Delsarte–Yudin and Cohn–Woo three-point bounds for 26 axes on ℝP⁶ with the Yukawa repulsion exp(−1.5r)/r

N = 26 undirected axes in ℝ⁷ act as classical particles. Two at an angle θ have the distance r = sin θ. The energy E sums exp(−1.5r)/r over all 325 pairs, and E₀ is its minimum.

Bounds are rounded outwards (lower ones down, upper ones up). The percentages that pairs and triples leave or close come from the printed bounds.

Write exp(−1.5r)/r as f(t), with t = cos²θ. The zonal polynomials of ℝP⁶ are P₁ = (7t − 1)/6, P₂ = (33t² − 18t + 1)/16, P₃ = (143t³ − 143t² + 33t − 1)/32, P₄ = (4199t⁴ − 6188t³ + 2730t² − 364t + 7)/384, … By the addition theorem, each structure factor S_k = 1 + (1/13) Σ_pairs P_k(t) is a sum of squares. For h = Σ c_k P_k,
E = 338 c₀ − 13 h(1) + Σ_pairs (f − h) + 13 Σ_(k≥1) c_k S_k,
so E₀ ≥ 338 c₀ − 13 h(1) if h ≤ f and c₁, c₂, … ≥ 0.

Where should h touch f? The uniform moments are ⟨t^j⟩ = 1/7, 1/21, … If S₁ to S_m vanished, a particle's 25 partners would have Σ t^j = 26⟨t^j⟩ − 1 = 19/7, 5/21, … up to j = m. Rule m, the Gauss or Radau quadrature for these sums, puts w partners at each root t of a polynomial. As f's derivatives are nonnegative, its Hermite interpolant there is an h ≤ f. Each has c_k ≥ 0, and proves E₀ ≥ 13 Σ w f. The last column is the rule's own 1 + Σ w P_(m+1)(t), which no real configuration can make negative. All entries are calculated from the unrounded t and w.
m | polynomial | t (w) | f(t) | lower bound | S_(m+1)
1 | 175t − 19 | 0.109 (25) | 0.2570 | 83.5176 | 0.12
At m = 2 the rule needs w = −5.9 at t = 0. Rule 1 has S₃ = 1.8, S₄ = 0.50, S₅ = 1.2, S₆ = 1.0, S₇ = 0.88, and nothing negative up to k = 12, so by duality those degrees add nothing.

The tangent at t = 0.1 is, to 6 decimals,
h = 0.254019 + 0.341942(t − 0.1)
= 0.219825 + 0.341942t
= 0.268674 + 0.293093 P₁.
Here f − h = (t − 0.1)² f⁽²⁾(ξ)/2 ≥ 0, h(1) = 0.561767 and E₀ ≥ 83.508.

Rule 1 needs equiangular axes with Σ_z (x·z)(z·y) = (26/7) x·y. Among the 24 triangles on a pair, positive minus negative products of cosines would number (12/7)/√t = 5.2027, so 14.601 would be positive, which isn't an integer. About one particle, each of its partners would see others at azimuthal cosines 0.248 (×14.601), −0.491 (×9.399), so (from the unrounded values) their structure factors on S⁵ would start 0, 0, 0.17, 0.09, 2.25, 1.66.

For three distinct particles x, y, z let u = x·y, v = x·z, p = y·z − uv and q = (1 − u²)(1 − v²). The zonal polynomials of the azimuths about x become Q₀ = 1, Q₁ = p, Q₂ = (6p² − q)/5, Q₃ = (8p³ − 3pq)/5, Q₄ = (80p⁴ − 48p²q + 3q²)/35, Q₅ = (24p⁵ − 20p³q + 3pq²)/7, … Averaged over triples, for i, j of the parity of k, M_k[i, j] = 24⟨u^i v^j Q_k⟩ + ⟨u^(i+j) (1 − u²)^k⟩ is positive semidefinite, by the same addition theorem, and the Gram determinant requires q ≥ p². A semidefinite program adds this up to total degree D, and interval arithmetic verifies its bound (D = 20 lost precision and is left out).
D | moments | nearest shells t (w) with w > 0.06, uncertified | lower bound | seconds
8 | 14 | 0.11 (25) | no gain | 0.1
12 | 33 | 0.11 (25) | no gain | 0.8
16 | 63 | 0.11 (25) | no gain | 2.2

The best of 1000 numerical descents has, numerically, 2 kinds of site (16 + 10). Its pairs lie at t = 0.067 (×40), 0.079 (×5), 0.101 (×160), 0.129 (×40), 0.137 (×80), where f = 0.2431, 0.2471, 0.2543, 0.2643, 0.2673 (at the unrounded t). Its verified energy gives 83.5176 ≤ E₀ ≤ 83.6043. Random positions average 93.89, so the correlation energy (the amount that the upper bound saves) is 10.29. Pairs alone leave 0.84% of the correlation energy. Triples close 0% of that at D = 8, 0% at D = 12 and 0% at D = 16, leaving 0.84%.